Two spinless fermions on a ring with a barrier

Two spinless fermions (ħ = m = 1) move in the continuum on a ring of circumference 8, with −4 ≤ x ≤ 4, in the potential v(x) = 0.2χ[−0.25, 0.25], where χ is 1 on its interval and 0 elsewhere. They have the Rydberg-dressed repulsion w(r) = 2/[1 + (r/2)⁶] along the chord r = (8/π)|sin(πΔx/8)|. E is the lowest level without flux. What does a flux Φ of half a quantum do?

Bounds, including those on w and one-particle levels, are rounded outwards (lower ones down, upper ones up). Gaps come from the printed numbers.

The lowest one-particle levels are:
Φ | orbital | free wavenumber | energy to first order in v | certified at least
0 | 1 | 0 | 0 + 0.013 | 0.011
0 | 2, 3 | ±(1/4)π | 0.308 + 0.013 ± 0.012 | 0.308, 0.332
0 | 4, 5 | ±(1/2)π | 1.234 + 0.012 ± 0.011 | 1.234, 1.257
0 | 6, 7 | ±(3/4)π | 2.776 + 0.013 ± 0.010 | 2.778, 2.798
½ | 1, 2 | ±(1/8)π | 0.077 + 0.013 ± 0.012 | 0.077, 0.100
½ | 3, 4 | ±(3/8)π | 0.694 + 0.012 ± 0.012 | 0.694, 0.718
Dropping w gives E ≥ 0.011 + 0.308 = 0.319, and w ≥ w(8/π) ≥ 0.380 raises that to 0.699.

A preliminary trial state gives E ≤ 0.99. Bazley's inequality w ≥ P[P(w + c)⁻¹P]⁻¹P − c holds for any projection P and shift c > 0. If P keeps the orbital products with energy under the cutoff 0.99 + c, all others stay at or above 0.99, and a finite matrix gives the bound. For the orbitals (1,2) alone, ⟨w⟩ ≈ 1.255 − 0.462 ≈ 0.793 would become 1/0.8630 − 0.5 ≈ 0.659 at c = 0.5. The cutoff 1.49 keeps five states and gives 0.977. The final trial state's main configurations in the first eight orbitals have these uncertified weights.
orbitals | energy | in that matrix's lowest state | in the final trial state
(1,2) | 0.011 + 0.308 = 0.319 | 0.9981 | 0.9353
(3,4) | 0.332 + 1.234 = 1.566 | left out | 0.0314
(2,5) | 0.308 + 1.257 = 1.565 | left out | 0.0311
(2,3) | 0.308 + 0.332 = 0.640 | 0.0018 | 0.0016
(5,6) | 1.257 + 2.778 = 4.035 | left out | 0.0002
(4,7) | 1.234 + 2.798 = 4.032 | left out | 0.0002
all others | – | 0.0001 | 0.0002

Rayleigh–Ritz gives upper bounds, and gaps are relative to w's effect, 0.668.
c | cutoff | states | lower | upper | gap | time
0.5 | 1.49 | 5 | 0.97 | 1.12 | 22% | 50 ms
3 | 3.99 | 16 | 0.9868 | 0.9891 | 0.34% | 60 ms
10 | 10.99 | 50 | 0.9870212 | 0.9870266 | 0.00081% | 90 ms
So 0.9870212 ≤ E ≤ 0.9870266. The trial state has ⟨w⟩ ≈ 0.587 and largest natural occupations 0.968, 0.968, 0.032, 0.032.

The same method encloses the other state.
state | bound without w | main orbitals and weight | lower | upper | minus E
lowest level at Φ = ½ | 0.177 | (1,2), 93% | 0.8491949 | 0.8492006 | [−0.1378317, −0.1378206]
The flux lowers the ground state by between 0.1378206 and 0.1378317.

Other repulsions give:
w | ground state at Φ = 0 | at Φ = ½ | shift
0.2/[1 + (r/2)⁶] | [0.39735, 0.39736] | [0.25581, 0.25582] | [−0.14155, −0.14153]
0.5/[1 + (r/2)⁶] | [0.50746, 0.50747] | [0.36685, 0.36686] | [−0.14062, −0.14060]
1/[1 + (r/2)⁶] | [0.67812, 0.67813] | [0.53873, 0.53874] | [−0.13940, −0.13938]
3/[1 + (r/2)⁶] | [1.26987, 1.26988] | [1.13294, 1.13295] | [−0.13694, −0.13692]